The kinetic energy of the quartet As atom from energy bounds alone

As is a free atom. Ĥ is the Coulomb Hamiltonian of 5 electrons in all 13 cc-pVDZ orbitals outside a frozen core of 28 electrons, where Hartree–Fock (ROHF) fills 4s² 4p³. Its rounded integrals define a finite-basis problem, not the continuum one. Energies are in mEh, with totals counted from E(ROHF) = −2234.166 Eh. The spin-averaged Fock levels are 4s −685, 4p −149, 5s 458, 5p 570 and 4d 667. Percentages are uncertified weights of vectors in excitations i → a of the ROHF determinant (only the largest are listed).

ψ is the lowest of 1052 ⁴Au states (in D₂h), and A is the kinetic energy, ½Σp² over the 5 active electrons (in Eh). Operators are projected on these states. Enclose ⟨A⟩ in ψ from the concavity of the lowest energy of Ĥ + λA, using a sharp floor under the second level and these trial states, found anew at each λ in fixed orbitals: Ritz vectors in the Hartree–Fock determinant's Krylov spaces. Bounds are rounded outwards. Widths are taken from the printed bounds; other table entries, intermediate steps and diagnostics use unrounded values.

As exceptions, the worked example's bounds on ⟨A⟩, its δ, each λ* and ratios quoted in the text come from the printed numbers. The Ritz bound U is rounded up, and Temple's L down.

Shell by shell, ROHF gives 2×2.495 (4s) + 3×1.633 (4p) ≈ 9.89. A's spectrum lies between A₋ = 1.3 and A₊ = 21.4. With ψ as a trial state, the lowest ⁴Au level of Ĥ + λ(A − 9.9) obeys E₀(λ) ≤ E₀(0) + λ(⟨A⟩ − 9.9). So ⟨A⟩ is enclosed by a Ritz bound U ≥ E₀(0) and Temple's L = E − σ²/(β − E) ≤ E₀(±λ), where E and σ are a trial state's mean energy and spread. β is the second level (at λ = 0, 91% 4p → 5p) rounded down, and is proved by an untimed Cholesky factorization after lifting the lowest state. λ is in mEh per Eh.

Krylov 4 (4 functions) has U = −70.546. At λ = 5, L = −70.7126 − 13.738²/(518 + 70.7126) ≈ −71.034, so ⟨A⟩ ≥ 9.9 + (−71.034 + 70.546)/5 ≈ 9.80. At λ = −5, L = −71.3482 − 14.213²/(505 + 71.3482) ≈ −71.699, so ⟨A⟩ ≤ 9.9 + (−70.546 + 71.699)/5 ≈ 10.14.
λ | E | σ | β | L | ⟨A⟩
−20 | −79.712 | 21.0 | 481 | −80.501 | ≤ 10.40
−10 | −73.131 | 15.9 | 498 | −73.575 | ≤ 10.21
−5 | −71.348 | 14.2 | 505 | −71.699 | ≤ 10.14
−2 | −70.751 | 13.6 | 509 | −71.072 | ≤ 10.17
−1 | −70.629 | 13.5 | 510 | −70.945 | ≤ 10.30
0 | −70.547 | 13.5 | 512 | −70.858 | –
1 | −70.503 | 13.4 | 513 | −70.813 | ≥ 9.63
2 | −70.498 | 13.4 | 514 | −70.808 | ≥ 9.76
5 | −70.713 | 13.7 | 518 | −71.034 | ≥ 9.80
10 | −71.833 | 14.9 | 523 | −72.209 | ≥ 9.73
20 | −76.902 | 18.9 | 532 | −77.488 | ≥ 9.55

Summed over excited states, the uncertified curvature −E₀″(0) is χ = 2×1.72²/620 (74% 4p → 5p) + 2×3.21²/821 (74% 4s → 5s) + 2×1.49²/975 (86% 4s → 5s) + … ≈ 0.0396. If the uncertainty δ = U − L(0) = 0.312 and χ stayed constant, ±λ would give a width of 2δ/λ + χλ, which is least, 0.31, at λ* = √(0.624/0.0396) ≈ 4.0. Of the actual 0.34, rounding aside, about 60% comes from curvature, 29% from the errors of L and the rest from the error of U. Upper bounds E cannot replace L: doing so at λ = ±0.05 would claim [9.96215, 9.96408], and miss the true 9.96495.

For each trial space, trying round λ in a range set by λ*, the excitation gap and A's spread, and with the width in units of 0.0757, the distance from ROHF's 9.8892 to the uncertified true 9.9649:
trial | dimension | ms each | δ | λ* | best λ tried | lower | upper | width
ROHF | 1 | <0.1 | 200 | 100 | ±50 | 4 | 18 | 180
Krylov 2 | 2 | 1 | 14 | 27 | ±20 | 8.8 | 11.2 | 32
Krylov 4 | 4 | 2 | 0.31 | 4.0 | ±5 | 9.80 | 10.14 | 4.5
Krylov 6 | 6 | 3 | 0.0040 | 0.45 | ±0.5 | 9.947 | 9.984 | 0.49
Krylov 8 | 8 | 4 | 0.00028 | 0.12 | ±0.1 | 9.9602 | 9.9698 | 0.13

From Krylov 4 to Krylov 8, δ shrinks 1100-fold and the width 35-fold. The ROHF value, 9.88916, is first excluded by Krylov 6, and Krylov 8 proves that correlation in this space raises ⟨A⟩ by 0.0710 to 0.0807 Eh. Of the uncertified shift, 0.0757, changes of occupation (chiefly 4s −0.047, 4p −0.020, 5s +0.005, 5p +0.013 and 4d +0.049) supply 0.0035. The other 0.0722 is off-diagonal, A_pq times the density matrix, with its largest terms from 4p–5p (6×1.83×0.00416 ≈ 0.046) and 4s–5s (2×2.13×0.00623 ≈ 0.027).